Euler–Rayleigh sums for a confined well in three dimensions

(a) A particle in three dimensions is kept in r < 1, with ψ = 0 at r = 1. It has H = p² − λv, with ħ = 1 and v = (1 − r)(1 + 2r). Enclose the coupling λ₁ above which it has a negative level. Also bound the next such coupling λ₂ with the same symmetry.
(b) As in (a), with v = (1 − r)(1 + 3r).
(c) As in (a), with v = (1 − r)(1 + 4r).

Bounds are rounded outwards (lower ones down, upper ones up). Gaps and percentages come from the rounded numbers as printed.

(a) The lowest state f is radial. Here ∇²f = f″ + 2f′/r, with weight r². The wall sets f(1) = 0. The regular solution of −∇²f = λvf is Σ(−λ)ᵏfₖ, with f₀ = 1, and each rⁿ in vfₖ puts rⁿ⁺²/((n + 2)(n + 3)) into fₖ₊₁. With cₖ = fₖ(1), Σ(−λ)ᵏcₖ is entire of order ½ and equals Π(1 − λ/λⱼ). Newton's identities give sₖ = Σλⱼ⁻ᵏ, and sₖ^(−1/k) < λ₁ < sₖ₋₁/sₖ.

Order 1:
  f₁ = r²/6 + r³/12 − r⁴/10
  c₁ = 1/6 + 1/12 − 1/10 = 3/20
  s₁ = c₁ = 3/20
so λ₁ ≥ 6.66.

Order 2:
  f₂ = r⁴/120 + r⁵/120 − r⁶/120 − r⁷/210 + r⁸/360
  c₂ = 1/120 + 1/120 − 1/120 − 1/210 + 1/360 = 2/315
  s₂ = c₁s₁ − 2c₂ = 9/400 − 4/315 = 247/25200
so λ₁ ≥ 10.1 and λ₁ ≤ 15.31.

Order 3:
  f₃ = r⁶/5040 + r⁷/3360 − r⁸/4320 − r⁹/3024 + 37r¹⁰/277200 + 31r¹¹/332640 − r¹²/28080
  c₃ = 1/5040 + 1/3360 − 1/4320 − 1/3024 + 37/277200 + 31/332640 − 1/28080 = 2701/21621600
  s₃ = c₁s₂ − c₂s₁ + 3c₃ = 247/168000 − 1/1050 + 2701/7207200 = 64333/72072000
so λ₁ ≥ 10.385 and λ₁ ≤ 10.981.

So 10.385 ≤ λ₁ ≤ 10.981, a gap of 5.7% of λ₁ itself. Numerically (uncertified) λ₁ ≈ 10.4298. On the same scale the lower bounds 6.660, 10.100 and 10.385 miss it by 36%, 3.2% and 0.43%, and the upper bounds 15.310 and 10.981 by 47% and 5.3%.

Removing the first term from s₂, which works best, gives λ₂ ≥ (247/25200 − 1/10.981²)^(−1/2) ≥ 25.7, against about 46.1 (uncertified).

(b) Order 1:
  f₁ = r²/6 + r³/6 − 3r⁴/20
  c₁ = 1/6 + 1/6 − 3/20 = 11/60
  s₁ = c₁ = 11/60
so λ₁ ≥ 5.45.

Order 2:
  f₂ = r⁴/120 + r⁵/60 − 19r⁶/2520 − r⁷/70 + r⁸/160
  c₂ = 1/120 + 1/60 − 19/2520 − 1/70 + 1/160 = 19/2016
  s₂ = c₁s₁ − 2c₂ = 121/3600 − 19/1008 = 31/2100
so λ₁ ≥ 8.23 and λ₁ ≤ 12.42.

Order 3:
  f₃ = r⁶/5040 + r⁷/1680 + r⁸/90720 − r⁹/1134 + r¹⁰/369600 + 31r¹¹/73920 − r¹²/8320
  c₃ = 1/5040 + 1/1680 + 1/90720 − 1/1134 + 1/369600 + 31/73920 − 1/8320 = 58307/259459200
  s₃ = c₁s₂ − c₂s₁ + 3c₃ = 341/126000 − 209/120960 + 58307/86486400 = 709/429000
so λ₁ ≥ 8.458 and λ₁ ≤ 8.933.

So 8.458 ≤ λ₁ ≤ 8.933, a gap of 5.6% of λ₁ itself. Numerically (uncertified) λ₁ ≈ 8.4926. On the same scale the lower bounds 5.450, 8.230 and 8.458 miss it by 36%, 3.1% and 0.41%, and the upper bounds 12.420 and 8.933 by 46% and 5.2%.

Removing the first term from s₂, which works best, gives λ₂ ≥ (31/2100 − 1/8.933²)^(−1/2) ≥ 21.1, against about 37.9 (uncertified).

(c) Order 1:
  f₁ = r²/6 + r³/4 − r⁴/5
  c₁ = 1/6 + 1/4 − 1/5 = 13/60
  s₁ = c₁ = 13/60
so λ₁ ≥ 4.61.

Order 2:
  f₂ = r⁴/120 + r⁵/40 − r⁶/360 − r⁷/35 + r⁸/90
  c₂ = 1/120 + 1/40 − 1/360 − 1/35 + 1/90 = 11/840
  s₂ = c₁s₁ − 2c₂ = 169/3600 − 11/420 = 523/25200
so λ₁ ≥ 6.94 and λ₁ ≤ 10.44.

Order 3:
  f₃ = r⁶/5040 + r⁷/1120 + 7r⁸/12960 − 23r⁹/15120 − 2r¹⁰/3465 + 31r¹¹/27720 − r¹²/3510
  c₃ = 1/5040 + 1/1120 + 7/12960 − 23/15120 − 2/3465 + 31/27720 − 1/3510 = 2377/6486480
  s₃ = c₁s₂ − c₂s₁ + 3c₃ = 6799/1512000 − 143/50400 + 2377/2162160 = 198829/72072000
so λ₁ ≥ 7.13 and λ₁ ≤ 7.523.

So 7.130 ≤ λ₁ ≤ 7.523, a gap of 5.5% of λ₁ itself. Numerically (uncertified) λ₁ ≈ 7.1585. On the same scale the lower bounds 4.610, 6.940 and 7.130 miss it by 36%, 3.1% and 0.40%, and the upper bounds 10.440 and 7.523 by 46% and 5.1%.

Removing the first term from s₂, which works best, gives λ₂ ≥ (523/25200 − 1/7.523²)^(−1/2) ≥ 18, against about 32.3 (uncertified).